Density-matrix conditions for a six-site piece of the triangular lattice in the attractive Hubbard model

The sites, with one orbital each, lie on a triangular grid:

   1   2
 3   4   5
   6

The nine nearest-neighbour bonds are 1–2, 3–4–5, 1–3, 1–4, 2–4, 2–5, 3–6 and 4–6. The Hamiltonian is H = −t Σ hᵢⱼ + U Σ nᵢ↑nᵢ↓, where hᵢⱼ = Σσ (c†ᵢσ cⱼσ + h.c.) hops along a bond. Here t = 1 and U = −6, so energies are in units of t.

We bound E₀, the lowest energy of this finite lattice model with six electrons and any spin, by minimizing ⟨H⟩ under conditions that every two-electron density matrix obeys. The dual solutions are verified in interval arithmetic.

Bounds are rounded outwards (lower ones down, upper ones up, after a tiny safety margin that can shift even round values). Gaps, gains and their percentages come from the printed numbers.

The one-electron levels are −3.223, −1, −0.112, 1, 1.527 and 1.809, so six free electrons close a shell below a gap of 1.112. The best determinant found gives E₀ ≤ −20.628 and a Lanczos vector of spin 0 over 400 determinants gives E₀ ≤ −21.395, a correlation energy of 0.767.

Averaged over spin rotations and the symmetry (2↔3, 5↔6), the one- and two-electron density matrices have 204 distinct entries, which fix ⟨H⟩ and are tied by ⟨Σnᵢ⟩ = 6 and ⟨c†c(Σnᵢ − 6)⟩ = 0. Condition D asks for ⟨A†A⟩ ≥ 0 for every combination A of products cc, which gives blocks of 21 singlet and 15 triplet pairs. Alone, it lets all 15 electron pairs take the ground state of two electrons with the one-body terms divided by 5. That energy is at least −6.1014 for a singlet and −0.8446 for a triplet, so E₀ ≥ 15×(−6.1014) = −91.5210. This puts 3.35 electrons in one orbital.

Q does the same for c†c†, and G for c†c less a constant, with 36 charge and 36 spin operators. T1 and T2 ask for ⟨A†A + AA†⟩ ≥ 0 with A made of ccc or of c†cc, in which three-electron terms cancel; T2 has 216 spin-½ and 90 spin-3/2 operators. Symmetry splits the blocks further.

conditions | largest block | seconds | E₀ ≥ | gap/correlation energy
DQ | 13 | 0.07 | −90.001 | 8945%
DG | 20 | 0.2 | −21.818 | 55%
DQG | 20 | 0.2 | −21.751 | 46%
DQG + T1 | 36 | 0.4 | −21.581 | 24%
DQG + T2 terms within a bond | 34 | 0.3 | −21.687 | 38%
DQG + T2 terms on any two sites | 52 | 0.3 | −21.511 | 15%
DQG + T1 + T2 | 112 | 1.4 | −21.432 | 4.8%

The optima found violate the missing conditions by these lowest eigenvalues, for A with a unit vector of coefficients over distinct products of spin orbitals.

optimum | Q (singlet, triplet) | G (charge, spin) | T1 (spin ½, 3/2) | T2 (spin ½, 3/2)
D | −1.1, −1.1 | −3.2, −6.7 | −1.5, −1.4 | −6.7, −6.7
DQ | imposed | ≈ 0, −2.0 | −0.50, −0.50 | −2.0, −2.0
DG | −0.051, −0.017 | imposed | −0.099, −0.027 | −0.12, −0.076
DQG | imposed | imposed | −0.084, −0.031 | −0.10, −0.069
DQG + T1 | imposed | imposed | imposed | −0.027, −0.018

A most violated T2 operator at the DQG optimum has 0.1%, 54.9% and 45.0% of its weight on one, two and three sites. Of the 0.319 that T1 and T2 gain together, T1 alone brings 53% and T2 within bonds 20%. Taking one block out of DQG lowers its unrounded bound by 68.250 for G's spin block, 0.062 for Q's singlets, 0.049 for G's charge block, 0.021 for D's singlets and 0.004 for Q's triplets, and by under 0.001 for D's triplets. Some of the uncertified optimal moments compare with the symmetry-averaged trial state's as follows.

moment | DQ | DQG | all five | trial state
⟨n₁⟩ | 1.000 | 1.227 | 1.329 | 1.370
⟨n₂⟩ | 1.000 | 0.769 | 0.696 | 0.659
⟨n₄⟩ | 1.000 | 0.626 | 0.554 | 0.528
⟨n₅⟩ | 1.000 | 1.304 | 1.362 | 1.392
⟨n₁↑n₁↓⟩ | 2.500 | 0.546 | 0.594 | 0.614
⟨n₂↑n₂↓⟩ | 2.500 | 0.315 | 0.274 | 0.255
⟨n₄↑n₄↓⟩ | 2.500 | 0.231 | 0.180 | 0.166
⟨n₅↑n₅↓⟩ | 2.500 | 0.597 | 0.622 | 0.636
⟨h₁₂⟩ | 0.000 | 0.713 | 0.673 | 0.658
⟨h₁₄⟩ | 0.000 | 0.589 | 0.564 | 0.575
⟨h₂₄⟩ | 0.000 | 0.600 | 0.580 | 0.569
⟨h₂₅⟩ | 0.000 | 0.799 | 0.822 | 0.840
⟨h₄₅⟩ | 0.000 | 0.668 | 0.663 | 0.658
⟨S₁·S₂⟩ | 0.000 | −0.031 | −0.033 | −0.033
⟨S₁·S₄⟩ | 0.000 | −0.023 | −0.027 | −0.028
⟨S₂·S₄⟩ | 0.000 | −0.023 | −0.026 | −0.027
⟨S₂·S₅⟩ | 0.000 | −0.039 | −0.043 | −0.046
natural occupation 2 | 1.000 | 1.665 | 1.676 | 1.693
natural occupation 3 | 1.000 | 1.581 | 1.585 | 1.617
natural occupation 4 | 1.000 | 0.459 | 0.428 | 0.391
natural occupation 5 | 1.000 | 0.294 | 0.313 | 0.308

As U varies, the first three rungs give these lower bounds.

U | best determinant | trial spin | E₀ ≤ | DQ | DG | DQG | last gap/correlation energy
−4 | −15.836 | 0 | −16.496 | −60.001 | −16.791 | −16.741 | 37%
1 | −7.118 | 0 | −7.202 | −7.388 | −7.245 | −7.234 | 38%
2 | −5.582 | 0 | −5.925 | −6.476 | −6.098 | −6.056 | 38%
4 | −3.178 | 0 | −3.974 | −5.266 | −4.518 | −4.419 | 56%
8 | −1.715 | 0 | −2.239 | −3.952 | −2.903 | −2.813 | 110%
16 | −0.871 | 0 | −1.196 | −2.710 | −1.654 | −1.597 | 123%